Bazley's bounds for two electrons on a sphere, with screened Coulomb repulsion

Two electrons on the surface of a sphere in ℝ³ have H = −½(∇₁² + ∇₂²) + V, with V = 20/(r + r³) along the chord r, for unit radius. E is the lowest level of symmetry ³D°, whose states are functions of r times (x₁y₂ − x₂y₁)(z₁ + z₂) + (x₁z₂ − x₂z₁)(y₁ + y₂).

Bounds are rounded outwards (lower ones down, upper ones up). Gaps come from the printed numbers.

Write the state as f(r) times the free state with orbital momenta 1 and 2. On f, H = 4 + K + V, and means ⟨…⟩ have the weight r³(4 − r²)² on [0, 2]. Here Krᵏ = ¼k(k + 8) rᵏ − k(k + 2) rᵏ⁻², so Kr² = −8 + 5r² and Kr⁴ = −24r² + 12r⁴. ⟨Krᵏ⟩ = 0 and ⟨r⟩ = 128/105 give ⟨r²⟩ = 8/5, ⟨r³⟩ = 512/231, ⟨r⁴⟩ = 16/5, ⟨r⁵⟩ = 2048/429, ⟨r⁶⟩ = 256/35, ⟨r⁷⟩ = 8192/715, ⟨r⁸⟩ = 128/7, ⟨r⁹⟩ = 32768/1105 and ⟨r¹¹⟩ = 131072/1615.

K has eigenfunctions f₀ = 1, f₁ = 1 − (5/8)r² and f₂ = 1 − (3/2)r² + (7/16)r⁴, at 0, 5 and 12, and ⟨f₁²⟩ = ⟨1 − (5/4)r² + (25/64)r⁴⟩ = 1 − 2 + 5/4 = 1/4 and ⟨f₂²⟩ = ⟨1 − 3r² + (25/8)r⁴ − (21/16)r⁶ + (49/256)r⁸⟩ = 1 − 24/5 + 10 − 48/5 + 7/2 = 1/10. If P projects on the first n, Schwarz's inequality gives Bazley's V ≥ P(PV⁻¹P)⁻¹P. K plus this smaller operator is an n × n matrix with all other levels untouched, so its levels are lower bounds. V⁻¹ = (r + r³)/20 needs
⟨f₀|r + r³|f₀⟩ = ⟨r + r³⟩ = 128/105 + 512/231 = 3968/1155
⟨f₀|r + r³|f₁⟩ = ⟨r + (3/8)r³ − (5/8)r⁵⟩ = 128/105 + 64/77 − 1280/429 = −4672/5005
⟨f₁|r + r³|f₁⟩ = ⟨r − (1/4)r³ − (55/64)r⁵ + (25/64)r⁷⟩ = 128/105 − 128/231 − 160/39 + 640/143 = 15584/15015
⟨f₀|r + r³|f₂⟩ = ⟨r − (1/2)r³ − (17/16)r⁵ + (7/16)r⁷⟩ = 128/105 − 256/231 − 2176/429 + 3584/715 = 256/5005
⟨f₁|r + r³|f₂⟩ = ⟨r − (9/8)r³ − (3/4)r⁵ + (141/128)r⁷ − (35/128)r⁹⟩ = 128/105 − 192/77 − 512/143 + 9024/715 − 1792/221 = −87424/255255
⟨f₂|r + r³|f₂⟩ = ⟨r − 2r³ + (1/8)r⁵ + (29/16)r⁷ − (287/256)r⁹ + (49/256)r¹¹⟩ = 2126336/4849845.
Normalized, V⁻¹ ≈ [[0.1718, −0.09335, 0.008087], [−0.09335, 0.2076, −0.1083], [0.008087, −0.1083, 0.2192]], which is inverted before rounding.
n = 1 gives the level 20/(3968/1155) ≈ 5.822, but f₁ stays at 5, so only E − 4 ≥ 5.
For n = 2, inverting and adding K gives [[7.7043, 3.4646], [3.4646, 11.3754]], with lowest eigenvalue 9.53985 − √(1.83555² + 3.4646²) ≈ 5.619 < 12, so E − 4 ≥ 5.619.
For n = 3, inverting and adding K gives [[8.3571, 4.8467, 2.0862], [4.8467, 14.3014, 4.4167], [2.0862, 4.4167, 18.6668]], with lowest eigenvalue 5.633 < 21, so E − 4 ≥ 5.633.

Rayleigh–Ritz in the same functions gives upper bounds. Here are the bounds on E − 4, with gaps relative to V's shift of this level, about 5.64.
n | lower | upper | gap
1 | 5.000 | 8.853 | 68%
2 | 5.619 | 5.657 | 0.67%
4 | 5.63511 | 5.63541 | 0.0053%
8 | 5.6353212 | 5.6353248 | 6.4×10⁻⁵%
16 | 5.63532274 | 5.63532354 | 1.4×10⁻⁵%
32 | 5.63532326 | 5.63532337 | 2.0×10⁻⁶%
Even functions miss the cusp f′(0)/f(0) = 20/3. Inner projections and Rayleigh–Ritz on 8 powers of r, odd ones included (40 ms), give 5.6353233451 ≤ E − 4 ≤ 5.6353233509. Altogether 9.6353233451 ≤ E ≤ 9.6353233509.